He⁺ in a harmonic well, m = 1: finding a lower bound with a short, complete proof

An electron moves at distance r from a charge 2 fixed at the origin, and at distance ρ from the z axis. A harmonic trap centred on the origin has frequency 8 along z and 0 across. E is the lowest level with angular momentum 1 about the z axis. In atomic units
  H = −∇²/2 + V, with V = 32z² − 2/r.
A large variational calculation gives E ≈ 3.18443 (computed), and the continuum for this symmetry starts at 4. The task is to prove a lower bound without a basis set, and to find an upper bound.

The configurations are 0 ≤ ρ ≤ r, and V = −2/r + 32r² − 32ρ². The lowest state is unique and has no nodes beyond those that its symmetry forces, so it is χ times a function of r and ρ, where χ = x + iy. As ∇²χ = 0, ∇²(χf) = χΔf, where Δf = ∇²f + 2∇χ·∇f/χ. Then
  |∇r|² = 1, |∇ρ|² = 1, ∇r·∇ρ = ρ/r, Δr = 4/r, Δρ = 3/ρ.

The local energy of φ = χ exp(−S) is
  W = Hφ/φ = V + ΔS/2 − |∇S|²/2.
For any state ψ of this form, integration by parts gives ⟨ψ|H − W|ψ⟩ = ∫|∇ψ − ψ∇φ/φ|²/2 ≥ 0, so E ≥ inf W (Barta's inequality). Here S must be finite inside the region. It may have cusps, but no kink across a surface, which would add a delta function to W. To be checked by hand, the proof must be short, so allow at most 25 terms in the numerator of W minus a constant, as one fraction in r and ρ. Limits are for ε → 0⁺. Proved bounds are rounded outwards.

A beam search adds simple terms to S one at a time, within that limit, with constants sized from the variational calculation. At each step it keeps up to three forms of S, judged by their gap to the computed E and the length of the numerator, and in all it tries about 180. The steps below retrace the winning form, and show in hindsight that all but the last fall short of the final bound. Each new term is compared with others that are picked afterwards, from those that do clearly worse, or from the best few of those that are too long for the search.

Start with S = αr, for which
  W = 2(α − 1)/r − α²/2 + 32r² − 32ρ².
A search over simple configurations finds one that bounds inf W from above.
  At r = 1/ε, ρ = 1/ε (far away, perpendicular to the axis), W tends to W₁ = −α²/2.
So inf W ≤ W₁ = −α²/2. Whatever the coefficients, that is at most 0.

Some candidates for a term βf, with all the coefficients optimized (computed):
  f | terms in the numerator | best β | inf W
  ρ⁴/(5 + r²) | 28 | no gain (meaning under about 1% of what is left to gain)
  ln(3 + ρ) | 12 | no gain
  r² − ρ² | 6 | 3.1 | 2.4
  r²/(3 + r) | 13 | no gain
  ρ²/(2 + r) | 16 | −6.1 | 0.0
  (r² − ρ²)²/(1 + r)² | 28 | no gain
The winning form has f = r² − ρ², for which Δf = 2, so that S = αr + β(r² − ρ²) and
  W = 2(α − 1)/r + β + 32r² − 2(β² + 16)ρ² − (α + 2βr)²/2 + 2βρ²(α + 2βr)/r.
A search over simple configurations finds a few that bound inf W from above.
  At r = 0.4, ρ = 0.2 (at 30° to the axis), W is W₁ = −α²/2 − 3αβ/5 − 6β²/25 + 5α + β − 29/25.
  At r = 1/ε, ρ = 1/ε (far away, perpendicular to the axis), W tends to W₂ = β − α²/2.
So inf W ≤ 2W₁/5 + 3W₂/5 = −α²/2 − 6αβ/25 − 12β²/125 + 2α + β − 58/125, which is concave. Whatever the coefficients, that is at most 2.55.

Some candidates for a term γf, with all the coefficients optimized (computed):
  f | terms in the numerator | best γ | inf W
  r²ρ²/(5 + r²) | 25 | no gain
  ρ³/(1 + r)² | 38 | −0.74 | 2.66
  ρ³/r | 13 | no gain
  r(r² − ρ²)/(1 + r) | 17 | 1.3 | 3.01
  ρ | 8 | 1.0 | 3.15
  (r² − ρ²)/(2 + r²) | 25 | −1.6 | 2.97
  ln(2 + ρ²) | 14 | 0.73 | 2.71
The winning form has f = ρ, for which Δf = 3/ρ, so that S = αr + β(r² − ρ²) + γρ.
The optimum has α ≈ 0.232, β ≈ 3.94 and γ ≈ 1.02. To leave room to round the coefficients, aim for E ≥ 3.145. No short proof of that is found, so settle for E ≥ 3.14.

Round the coefficients to fractions one at a time, optimizing the rest again. Repeat with larger denominators, and keep the shortest proof found. With S = 11r/50 + 197(r² − ρ²)/50 + 26ρ/25,
  ∂S/∂r = 11/50 + 197r/25
  ∂S/∂ρ = 26/25 − 197ρ/25
  ΔS = 22/(25r) + 78/(25ρ) + 197/25
Multiply W − 3.14 by D = 5000rρ, which is positive, one part at a time:
  D(V − 3.14) = −10000ρ − 15700rρ + 160000r³ρ − 160000rρ³
  DΔS/2 = 7800r + 2200ρ + 19700rρ
  D|∇S|²/2 = rρ(11 + 394r)² − 4ρ²(11 + 394r)(197ρ − 26) + 4rρ(197ρ − 26)²
    = 2825rρ + 1144ρ² + 8668r²ρ − 8668ρ³ + 155236r³ρ − 155236rρ³
  N = D(W − 3.14) = 7800r − 7800ρ + 1175rρ − 1144ρ² − 8668r²ρ + 8668ρ³ + 4764r³ρ − 4764rρ³
Put ρ = r − rv, with r ≥ 0 and 0 ≤ v ≤ 1. Then
  N = rN₁
  N₁ = 31r + 7800v + 1113rv − 17336r²v − 1144rv² + 9528r³v + 26004r²v² − 14292r³v² − 8668r²v³ + 4764r³v³
    = 2v(1 − v)(220 + 195r + 69rv)(4 − 3r)² + 6000rv(1 − r)²(1 − v)² + 25r(1 − 12v)²(1 − v) + 2r(1 − v)(3 + 128v³ + 22rv³ + 6r²v³) + 2rv(1 − v)²(32 + 32r + 128v + 9r² + 22rv + 6r²v) + 760v + 7040v²
In the final forms, every term is a product of squares and of factors that are nonnegative in the allowed ranges, so W ≥ 3.14 everywhere, and E ≥ 3.14.

For an upper bound, try ψ = χP exp(−S), with S = αr and P a polynomial. With the parameters optimized (computed), a constant polynomial gives 6.5320. Add up to three more terms, one at a time, for as long as each closes at least 5% of the gap to the computed E and leaves the working short.
For the first of them, eight candidates are tried. The best, and a few of those that do clearly worse, would give:
  r² − ρ²: 5.3572
  r³: 6.0013
  rρ²: 4.6634
  r⁴: 6.2087
  ρ⁴: 4.3432
Keep ρ⁴.
The other seven are tried for the next term, and are listed in the same way:
  r⁴: 4.2775
  r³: 4.3394
  r: 4.1506
  r² − ρ²: 4.3092
  rρ²: 4.3271
Keep r.
The other six are tried for the next term, and are listed in the same way:
  r² − ρ²: 4.1371
  r³: 4.0399
  r⁴: 3.9574
  r²: 4.1146
Keep r⁴.

Take S = 11r/2 and P = 1 − 287ρ⁴ − 60r + 70r⁴. By the variational principle E ≤ ⟨WP² + |∇P|²/2⟩/⟨P²⟩, where ⟨X⟩ is the mean of X with weight |χ|² exp(−2S). Here
  W = V + ΔS/2 − |∇S|²/2 = 9/r − 121/8 + 32r² − 32ρ²
  P² = 1 − 120r + 3600r² + 140r⁴ − 574ρ⁴ − 8400r⁵ + 34440rρ⁴ + 4900r⁸ − 40180r⁴ρ⁴ + 82369ρ⁸
  |∇P|²/2 = 1800 − 16800r³ + 68880ρ⁴/r + 39200r⁶ − 321440r²ρ⁴ + 658952ρ⁶
Averaged over directions with weight |χ|², ρ² → 4r²/5, ρ⁴ → 24r⁴/35, ρ⁶ → 64r⁶/105, ρ⁸ → 128r⁸/231 and ρ¹⁰ → 512r¹⁰/1001. The radial integral has the weight r⁴, with r from 0 to ∞. Every integrand is then a polynomial times an exponential, and ∫rⁿ exp(−kr) = n!/kⁿ⁺¹.
With the exact means, ⟨P²⟩ ≈ 4378.96 and ⟨WP² + |∇P|²/2⟩ ≈ 17334.1, which proves E ≤ 3.9585.

Together, 3.14 ≤ E ≤ 3.9585, a window of 0.8185. The continuum for this symmetry starts at 4, so the state is bound.